Bounds on the charge dispersion of a superconducting island with Josephson energy −5 cos φ − 6 cos 2φ + cos 6φ

A superconducting island has H = 4(n − g)² + V in units of its charging energy e²/2C, with V = −5 cos φ − 6 cos 2φ + cos 6φ. The phase φ has period 2π, and n = −i d/dφ counts Cooper pairs, with no cut-off. The offset charge is g. Bound the charge dispersion, Δ, which is the ground energy at g = ½ minus that at g = 0.

Bounds, including derived ones, are rounded outwards (lower ones down, upper ones up). The relative width of Δ's interval comes from the printed numbers.

Gauging g away makes ψ periodic at g = 0 and antiperiodic at g = ½. Let E₀ be the lowest periodic level, and E₊ and E₋ the lowest even and odd antiperiodic ones, so that Δ = min(E₊, E₋) − E₀. In z = cos φ, V = 32z⁶ − 48z⁴ + 6z² − 5z + 5. Each of these states has the sign of a known function G, so μₜ = ∫zᵗ Gψ dφ are moments of a positive measure (Handy and Bessis). Write (H − E)Gh = GR, with primes for d/dz. Then ∫GRψ = 0 for h = zᵗ is their recursion, and their Hankel minors are nonnegative.
For E₀, with G = 1 and μ₀ = 1:
  R = (4z² − 4)h″ + 4zh′ + (32z⁶ − 48z⁴ + 6z² − 5z + 5 − E)h
  32μₜ₊₆ − 48μₜ₊₄ + 6μₜ₊₂ − 5μₜ₊₁ + [(4t² + 5) − E]μₜ − 4t(t − 1)μₜ₋₂ = 0
  μ₆ = (−5 + E + 5μ₁ − 6μ₂ + 48μ₄)/32
  μ₇ = (−9μ₁ + Eμ₁ + 5μ₂ − 6μ₃ + 48μ₅)/32
  μ₈ = (1 + 3E + 15μ₁ − 60μ₂ + 2Eμ₂ + 10μ₃ + 132μ₄)/64
  μ₄μ₆ − μ₅² = (−5μ₄ + Eμ₄ + 5μ₁μ₄ − 6μ₂μ₄ + 48μ₄² − 32μ₅²)/32 ≥ 0
For E₊, with G = cos(φ/2) and μ₀ = 1:
  R = (4z² − 4)h″ + (8z − 4)h′ + (32z⁶ − 48z⁴ + 6z² − 5z + 6 − E)h
  32μₜ₊₆ − 48μₜ₊₄ + 6μₜ₊₂ − 5μₜ₊₁ + [2(2t² + 2t + 3) − E]μₜ − 4tμₜ₋₁ − 4t(t − 1)μₜ₋₂ = 0
  μ₆ = (−6 + E + 5μ₁ − 6μ₂ + 48μ₄)/32
  μ₇ = (4 − 14μ₁ + Eμ₁ + 5μ₂ − 6μ₃ + 48μ₅)/32
  μ₈ = (−2 + 3E + 31μ₁ − 78μ₂ + 2Eμ₂ + 10μ₃ + 132μ₄)/64
  μ₄μ₆ − μ₅² = (−6μ₄ + Eμ₄ + 5μ₁μ₄ − 6μ₂μ₄ + 48μ₄² − 32μ₅²)/32 ≥ 0
For E₋, with G = sin(φ/2) and μ₀ = 1:
  R = (4z² − 4)h″ + (8z + 4)h′ + (32z⁶ − 48z⁴ + 6z² − 5z + 6 − E)h
  32μₜ₊₆ − 48μₜ₊₄ + 6μₜ₊₂ − 5μₜ₊₁ + [2(2t² + 2t + 3) − E]μₜ + 4tμₜ₋₁ − 4t(t − 1)μₜ₋₂ = 0
  μ₆ = (−6 + E + 5μ₁ − 6μ₂ + 48μ₄)/32
  μ₇ = (−4 − 14μ₁ + Eμ₁ + 5μ₂ − 6μ₃ + 48μ₅)/32
  μ₈ = (−2 + 3E − μ₁ − 78μ₂ + 2Eμ₂ + 10μ₃ + 132μ₄)/64
  μ₄μ₆ − μ₅² = (−6μ₄ + Eμ₄ + 5μ₁μ₄ − 6μ₂μ₄ + 48μ₄² − 32μ₅²)/32 ≥ 0

An h with R > 0 contradicts this, and so excludes E. For G = 1 and E = −3,
  h = −z⁴ − 40z³ − 60z² − 70z − 20
  h′ = −4z³ − 120z² − 120z − 70
  h″ = −12z² − 240z − 120
  R = −32z¹⁰ − 1280z⁹ − 1872z⁸ − 320z⁷ + 2234z⁶ + 3125z⁵ + 728z⁴ − 1880z³ − 1162z² + 220z + 320
R is positive for −1 < z < 1, with minimum 12 at z ≈ 0.628. Here h changes sign at z ≈ −0.377. Kept only where h < 0, so that hR < 0, the test function is a trial state of energy below E, so E₀ < −3.
For G = cos(φ/2) and E = −5.6,
  h = z⁴ + 40z² + 33
  h′ = 4z³ + 80z
  h″ = 12z² + 80
  R = 32z¹⁰ + 1232z⁸ − 858z⁶ − 5z⁵ − 1252.4z⁴ − 216z³ + 1574z² − 485z + 62.8
R is positive for −1 < z < 1, with minimum 4.5 at z ≈ 0.904. As h > 0 too, the local energy E + R/h exceeds E, and E₊ > −5.6 (Barta).
The table has the best bounds found as more moments are used, each with an exactly checked h. Diagonalization guides the search for E.

moments up to | E₀ | E₊ | E₋ | Δ | seconds
z⁶ | [−10.1, 6.9] | [−9.1, 7.9] | [−9.1, 7.9] | ≤ 18 | 0.08
z⁸ | [−6.0, 1.7] | [−5.5, −1.5] | [1.5, 4.2] | ≤ 4.5 | 0.09
z¹⁰ | [−5.3, −3.5] | [−5.3, −3.5] | [2.0, 4.1] | ≤ 1.8 | 0.09
z¹² | [−4.74, −4.00] | [−4.59, −4.18] | [2.97, 3.19] | ≤ 0.56 | 0.1
z¹⁶ | [−4.3965, −4.3916] | [−4.3774, −4.3726] | [3.0730, 3.0806] | [0.0142, 0.0239] | 0.2
z²⁰ | [−4.394093, −4.393997] | [−4.375070, −4.375041] | [3.076729, 3.076742] | [0.018927, 0.019052] | 0.3
z²⁴ | [−4.3940456, −4.3940443] | [−4.37505642, −4.37505590] | [3.07673606, 3.07673632] | [0.01898788, 0.01898970] | 0.5

The last interval for Δ has a width of 9.6×10⁻⁵ times its midpoint. At g = ½ the ground state is even about φ = 0 in this gauge, and the first excitation energy lies in [7.45179196, 7.45179274].

The same method gives Δ as the capacitance is scaled, with V and the unit of energy kept.

factor | Δ
0.5 | [0.308989, 0.309023]
1 | [0.01898788, 0.01898970]
2 | [0.000312277, 0.000312288]
3 | [0.000013329, 0.000013351]